Randomly cut springs in a harmonic Laves graph: the zero-point energy

Atoms of mass 1 on the infinite Laves graph (the cubic (10,3)-a net) have one displacement x each. A site has 3 neighbours. A bond costs ½K(x_i − x_j)², with K = 1. Independently, with probability 1/2, each bond is removed.
Bound the quantum ground-state energy per atom, e, with ħ = 1.

Bounds and ranges, including those in percent, are rounded outwards (lower ends down, upper ends up). Gaps and other percentages come from the printed bounds.

Let ξ = 1 or 0 be the factor on a bond's stiffness, so that ξ_k = ⟨ξᵏ⟩ = 1/2 for every k ≥ 1. With D the force-constant matrix in mass-weighted coordinates, e = ½ tr √D per atom. This is 0.819094 to 0.819173 if every ξ = 1, and 0 if every ξ = 0. It is jointly concave in the ξ's and, as a trace norm, jointly convex in their square roots. By Jensen's inequality, the uniform crystal with ξ = 1/2 gives e ≤ 0.580, and that with ξ = 1/4 = ⟨√ξ⟩² gives e ≥ 0.409. The latter is also the energy of two pure domains, up to rounding.

At most μ₀ = 3/4 mode per atom can have ω > 0. The moments μ_k = tr Dᵏ per atom are sums over closed walks on the springs. Staying on one has the weight K(1/m_i + 1/m_j), and stepping to another at the same atom ±K/m. Using one bond j times brings a factor ξ_j:
μ₁ = 3ξ₁ = 3/2
μ₂ = 6ξ₂ + 6ξ₁² = 9/2
μ₃ = 12ξ₃ + 36ξ₁ξ₂ + 6ξ₁³ = 63/4
μ₄ = 24ξ₄ + 96ξ₁ξ₃ + 54ξ₂² + 84ξ₁²ξ₂ = 60
μ₅ = 48ξ₅ + 240ξ₁ξ₄ + 300ξ₂ξ₃ + 300ξ₁²ξ₃ + 330ξ₁ξ₂² + 60ξ₁³ξ₂ = 483/2

Now 2e sums ω over the modes, and μ_k sums ω²ᵏ. By Hölder's inequality, e ≤ ½√(μ₀μ₁) ≤ 0.5304 and e ≥ ½√(μ₁³/μ₂) ≥ 0.4330. Polynomials that are nonnegative for ω ≥ 0 and have no odd power beyond ω, summed over the modes, do better:
(ω − 1)²(ω − 2)²(ω² + 6ω + 11) = ω⁶ − 12ω⁴ + 75ω² − 108ω + 44 ≥ 0, so 216e ≤ 44μ₀ + 75μ₁ − 12μ₂ + μ₃, or e ≤ 0.4966.
ω(ω − 1.5)²(ω − 2)²(244ω³ + 1708ω² + 4309ω + 4116) = 244ω⁸ − 3194ω⁶ + 16155.25ω⁴ − 47655ω² + 37044ω ≥ 0, so 74088e ≥ 47655μ₁ − 16155.25μ₂ + 3194μ₃ − 244μ₄, or e ≥ 0.4649.

Such polynomials with n double roots need the moments up to μ_2n, and the best roots are Gauss nodes. The moments are exact, from an expansion in the fluctuations of ξ with the listed number of terms.
n | μ_2n/μ_(2n−1) | terms | e ≥ | e ≤ | gap/upper bound | seconds from n − 1 to n
2 | 3.81 | 61 | 0.4676 | 0.4960 | 5.7% | 0.001
3 | 4.18 | 326 | 0.4775 | 0.4900 | 2.6% | 0.002
4 | 4.41 | 1676 | 0.4813 | 0.4882 | 1.4% | 0.004
5 | 4.55 | 8461 | 0.4831 | 0.4874 | 0.88% | 0.02
6 | 4.65 | 42205 | 0.48423 | 0.48691 | 0.55% | 0.1
8 | 4.79 | 1036867 | 0.48515 | 0.48654 | 0.29% | 4
In all, 0.48515 ≤ e ≤ 0.48654.

The random mixture lies 18.4% to 18.8% above two pure domains. At other probabilities, with n = 7:
probability | μ₁ | μ₂ | e ≥ | e ≤ | excess over domains
0.1 | 2.7 | 10.26 | 0.76531 | 0.76636 | 3.8% to 4.0%
0.25 | 2.25 | 7.875 | 0.6741 | 0.6780 | 9.7% to 10.4%
0.75 | 0.75 | 1.875 | 0.255249 | 0.255334 | 24.63% to 24.70%
0.9 | 0.3 | 0.66 | 0.104571 | 0.104574 | 27.65% to 27.68%